Order of two Bloch levels at Γ in a body-centred orthorhombic lattice with space group Iba2

A particle in the infinite continuum has H = −∇² + V, with

V = −0.8 C₁ + 0.6 C₂ + 0.5 C₃
C₁ = cos x cos y
C₂ = sin 2x sin y cos z
C₃ = sin 2z

The coordinates are the phases bᵢ·r of the conventional cell's reciprocal basis, so ∇² = ∂x² + 1.5∂y² + 2∂z², with energies in units of ħ²b₁²/2m. Reciprocal vectors G = (h, j, l) have integer entries with h + j + l even, and |G|² = h² + 1.5j² + 2l².

At Bloch vector k = (0, 0, 0), sector A is odd under (x, y, z) → (−x, −y, z) and (x, −y, z + π). Sector B is even under (−x, −y, z), and odd under (−x, y, z + π). Bound their lowest levels, E_A and E_B, and Δ = E_B − E_A.

Bounds are rounded outwards (lower ones down, upper ones up), and each term in a sum's upper bound is rounded up. Percentages, and bounds on Δ for this V, come from the printed numbers.

Term by term V ≥ −(0.8×1 + 0.6×1 + 0.5×1) = −1.9, and subdividing the cell proves V ≥ v = −1.31.

Sector A has symmetrized waves of kinetic energy 2.5, 3, 3, …, of which eight are needed.

function | kinetic energy t | mean square
f₁ = cos x sin y | 2.5 | 1/4
f₂ = sin x cos z | 3 | 1/4
f₃ = sin 2y | 6 | 1/2
f₄ = sin x cos 2y cos z | 9 | 1/8
f₅ = cos 2x sin 2y | 10 | 1/4
f₆ = cos x sin y sin 2z | 10.5 | 1/8
f₇ = sin 3x cos z | 11 | 1/4
f₈ = sin 3x cos 2y cos z | 17 | 1/8

C₁f₁ = (1/4) f₃ + (1/4) f₅
C₂f₁ = (1/4) f₂ − (1/4) f₄ + (1/4) f₇ − (1/4) f₈
C₃f₁ = f₆
Vf₁ = 0.15 f₂ − 0.2 f₃ − 0.15 f₄ − 0.2 f₅ + 0.5 f₆ + 0.15 f₇ − 0.15 f₈

So f₁ has energy θ = 2.5, and squared couplings (after normalization) w₂ = 0.15² = 0.0225, w₃ = 0.2²×2 = 0.08, w₄ = 0.15²/2 = 0.01125, w₅ = 0.2² = 0.04, w₆ = 0.5²/2 = 0.125, w₇ = 0.15² = 0.0225 and w₈ = 0.15²/2 = 0.01125. W = V − v is nonnegative with mean 1.31 in f₁, so Cauchy–Schwarz gives W ≥ |Wf₁⟩⟨Wf₁|/⟨f₁, Wf₁⟩ (Aronszajn). This rank-one term lifts the lowest level of −∇² + v from 1.19 to at least E, for any E between that and the next level, 1.69, at which Σ w/(t + v − E) ≤ 1.31²/(E − 1.19) − 1.31. At E = 1.67 the left side is 0.0225/0.02 + 0.08/3.02 + 0.01125/6.02 + 0.04/7.02 + 0.125/7.52 + 0.0225/8.02 + 0.01125/14.02 ≤ 1.125 + 0.027 + 0.002 + 0.006 + 0.017 + 0.003 + 0.001 = 1.181 and the right is at least 2.265, so E_A ≥ 1.67. V averages 0 in f₂, so f₁ + u f₂ has energy (2.5 + 0.3 u + 3 u²)/(1 + u²), and u = −0.28 gives E_A ≤ 2.46.

Sector B starts at t = 2.5, 3, 3, …, of which seven are needed.

function | t | mean square
g₁ = sin x sin y | 2.5 | 1/4
g₂ = cos x cos z | 3 | 1/4
g₃ = cos x cos 2y cos z | 9 | 1/8
g₄ = sin 2x sin 2y | 10 | 1/4
g₅ = sin x sin y sin 2z | 10.5 | 1/8
g₆ = cos 3x cos z | 11 | 1/4
g₇ = cos 3x cos 2y cos z | 17 | 1/8

C₁g₁ = (1/4) g₄
C₂g₁ = (1/4) g₂ − (1/4) g₃ − (1/4) g₆ + (1/4) g₇
C₃g₁ = g₅
Vg₁ = 0.15 g₂ − 0.15 g₃ − 0.2 g₄ + 0.5 g₅ − 0.15 g₆ + 0.15 g₇

Here θ = 2.5, and w₂ = 0.15² = 0.0225, w₃ = 0.15²/2 = 0.01125, w₄ = 0.2² = 0.04, w₅ = 0.5²/2 = 0.125, w₆ = 0.15² = 0.0225 and w₇ = 0.15²/2 = 0.01125. Now W has mean 1.31, and E = 1.67 lies between 1.19 and 1.69. The sum is 0.0225/0.02 + 0.01125/6.02 + 0.04/7.02 + 0.125/7.52 + 0.0225/8.02 + 0.01125/14.02 ≤ 1.125 + 0.002 + 0.006 + 0.017 + 0.003 + 0.001 = 1.154, against 1.31²/0.48 − 1.31 ≥ 2.265, so E_B ≥ 1.67. V averages 0 in g₂, so g₁ + u g₂ has energy (2.5 + 0.3 u + 3 u²)/(1 + u²), and u = −0.28 gives E_B ≤ 2.46.

So far −0.79 ≤ Δ ≤ 0.79, which leaves the order open. Now let P project on a sector's n functions of least kinetic energy, listed above or not. Ritz's upper bound ignores the rest. Schur's lower bound keeps the couplings to them, but lowers V to −1.31 among them. Aronszajn's lowers W = V + 1.31 ≥ 0 to WP(PWP)⁻¹PW, and also bounds the second level, which Temple's inequality needs.

sector | n | Ritz (upper) | Schur | Aronszajn | Temple | (upper − best lower)/splitting | time
A | 1 | 2.50 | 1.66 | 1.67 | no bound | 4401% | 5 ms
A | 3 | 2.449 | 2.385 | 2.388 | 1.509 | 323% | 5 ms
A | 8 | 2.426 | 2.397 | 2.397 | 1.832 | 154% | 5 ms
A | 19 | 2.40206 | 2.40139 | 2.40139 | 2.37399 | 3.6% | 6 ms
A | 45 | 2.4014490 | 2.4014430 | 2.4014430 | 2.4009498 | 0.032% | 10 ms
A | 101 | 2.40144334 | 2.40144329 | 2.40144329 | 2.40143794 | 0.00027% | 30 ms
B | 1 | 2.50 | 1.66 | 1.67 | no bound | 4401% | 5 ms
B | 3 | 2.45 | 1.97 | 2.08 | no bound | 1962% | 5 ms
B | 7 | 2.405 | 2.378 | 2.379 | 1.307 | 138% | 5 ms
B | 16 | 2.3850 | 2.3824 | 2.3824 | 2.1860 | 14% | 7 ms
B | 36 | 2.382600 | 2.382584 | 2.382584 | 2.380736 | 0.085% | 9 ms
B | 82 | 2.38258560 | 2.38258535 | 2.38258535 | 2.38253332 | 0.0013% | 22 ms

Hence −0.01885799 ≤ Δ ≤ −0.01885769, and B is lower. Among all the levels at this k (uncertified), E_A is band 3 and E_B is band 2.

First-order perturbation theory gives Δ = 0, missing the splitting. Second order gives 2.5 − 0.0225/0.5 − 0.08/3.5 − 0.01125/6.5 − 0.04/7.5 − 0.125/8 − 0.0225/8.5 − 0.01125/14.5 ≈ 2.4060 for A, which is provably too high, by about 24% of |Δ|. For B it gives 2.5 − 0.0225/0.5 − 0.01125/6.5 − 0.04/7.5 − 0.125/8 − 0.0225/8.5 − 0.01125/14.5 ≈ 2.4289, which is provably too high, by about 246% of |Δ|.

By Hellmann–Feynman, ⟨C⟩ is a level's slope in that term's amplitude. Every term has mean 0 in f₁ and g₁. The means in the converged states are uncertified, and the last column is proved.

term | mean in state A | in state B | Δ without the term
C₁ | 0.07 | 0.17 | [−0.000001, 0.000001]
C₂ | −0.16 | −0.20 | [0.0227, 0.0228]
C₃ | −0.10 | −0.23 | [0.00670, 0.00671]

Removing C₂ or C₃ reverses the order.